Stretching zero-point energy of formyl cyanide

Consider the 4 bonds of formyl cyanide (SMILES N#CC=O), leaving out all other motion: 1 is C–O (1.201 Å, a = 2.23 Å⁻¹); 2 is C–C (1.475 Å, a = 2 Å⁻¹); 3 is C–N (1.160 Å, a = 2.16 Å⁻¹); 4 is C–H (1.115 Å, a = 1.97 Å⁻¹). With Δrᵢ a bond's extension and aᵢ its Morse parameter, let xᵢ = aᵢΔrᵢ ∈ ℝ, pᵢ = −i∂/∂xᵢ and yᵢ = 1 − exp(−xᵢ). Wilson's kinetic matrix and B3LYP/def2-SVP force constants, rounded and without couplings under 0.4%, give symmetric matrices g and f. In cm⁻¹, H = p·gp + y·fy, with

p·gp = 12.2(p₁² + p₃²) + 11.2p₂² + 70.4p₄² − 6.8(p₁p₂ + p₁p₄) − 12p₂p₃ − 4.5p₂p₄,
y·fy = 71900y₁² + 28500y₂² + 107000y₃² + 31800y₄² + 15000y₁y₂ − 1100y₁y₃ + 5600y₁y₄ + 760y₂y₃ + 2500y₂y₄.

Bound its lowest eigenvalue E. All claims are about this model, not about experiment.

Bounds, including any figure marked "at least", are rounded outwards (lower ones down, upper ones up); within lower bounds, ε and d·η/2 are rounded up, and the bonds' energies down. The percentages below come from the printed numbers.

Uncoupled, each bond would be a Morse oscillator with energy √(gᵢᵢfᵢᵢ) − gᵢᵢ/4, in all 933.529 + 562.178 + 1139.491 + 1478.635 = 4113.833. Since |2gᵢⱼpᵢpⱼ| ≤ ε(gᵢᵢpᵢ² + gⱼⱼpⱼ²) for ε = |gᵢⱼ|/√(gᵢᵢgⱼⱼ), and likewise for f, paying for the cross terms leaves the shares (0.592, 0.114, 0.486, 0.802) of the gᵢᵢ and (0.768, 0.785, 0.986, 0.899) of the fᵢᵢ. So E ≥ 629.71 + 168.69 + 789.43 + 1256.36 = 2844.19, and with one quantum in bond 2 the next level is at least 3179.66.

Completing a square with any vector field F(x) gives p·gp ≥ div F − F·g⁻¹F. Take F = N(y − η) for a matrix N with diagonal d, so that div F = Σdᵢ(1 − yᵢ), and put η = f⁻¹d/2. What remains is a quadratic form, and

E ≥ tr N − d·η/2 whenever f − Nᵀg⁻¹N ⪰ 0.

For N = diag(747, 266.8, 788.5, 1388.9) that matrix has the pivots 18900, 18500, 15600, 2.78, and E ≥ 3191.2 − 18.19. The choice N = √(gf) makes the matrix vanish. Its trace is half the sum of the harmonic frequencies 872.3, 1834.6, 2365.2, 2986.7, which before their rounding is at least 4029.39. It has d = (916.63, 497.30, 1123.65, 1491.81) and η = (0.00486, 0.00638, 0.00525, 0.0228), whose unrounded values give d·η/2 ≤ 23.76.

From above, take the product of exp(−bᵢ(1 − mᵢ)xᵢ + bᵢyᵢ), with b = (76.77, 50.44, 93.65, 21.25) and means ⟨y⟩ = m = (0.00488, 0.00756, 0.00534, 0.0228). Its energy is 2045.50 (kinetic) + 2045.78 (variances) + 24.53 (m·fm). Ritz's method multiplies it by polynomials in y. Each distance below is to the best opposite bound, 4005.63 or 4005.99, relative to the anharmonic correction 23.76.

method | bound | distance | time
N diagonal | ≥ 3173.01 | 3510% | 20 ms
N on bonds that meet (12 entries) | ≥ 3979.1 | 113% | 20 ms
N full (16 entries) | ≥ 4005.63 | 1.5% | 8 ms
degree 0 (1 function) | ≤ 4115.9 | 464% | 20 ms
degree 2 (15 functions) | ≤ 4014.7 | 38% | 20 ms
degree 4 (70 functions) | ≤ 4006.8 | 4.9% | 30 ms
degree 6 (210 functions) | ≤ 4006.06 | 1.8% | 40 ms
degree 8 (495 functions) | ≤ 4005.99 | 1.5% | 40 ms

Temple's inequality cannot start, since 3179.66 is 826 below the trial energy. So 4005.63 ≤ E ≤ 4005.99 for formyl cyanide, and the uncoupled value is too high by at least 100.

Forcing some entries of N to zero, and maximizing its trace again, shows what the 5 kinds of pair with the largest |NᵢⱼNⱼᵢ| are worth; the loss is the fall in the lower bound. Couplings are relative to the geometric mean of the diagonal, and the correlation of the y's is the Ritz state's.

pairs | bonds | in g | in f | correlation | loss
(2,3) | C–C, C–N | −0.513 | 0.007 | −0.268 | 420
(1,2) | C–O, C–C | −0.291 | 0.166 | −0.232 | 93
(1,4) | C–O, C–H | −0.116 | 0.059 | −0.082 | 60
(1,3) | C–O, C–N | 0 | −0.006 | 0.003 | 24
(2,4) | C–C, C–H | −0.080 | 0.042 | −0.053 | 21

For other masses, recalculate the full N, and the Ritz value at degree 8 with b and m adapted to the new g. A deuteron on bond 4 makes g₄₄ = 37.97 and 3610.02 ≤ E ≤ 3610.40.

Gaps and ratios use the printed bounds unless stated. Intermediate decimals and uncertified values are each rounded from full precision. The final lower bound is that of the full N, kept to eight decimals.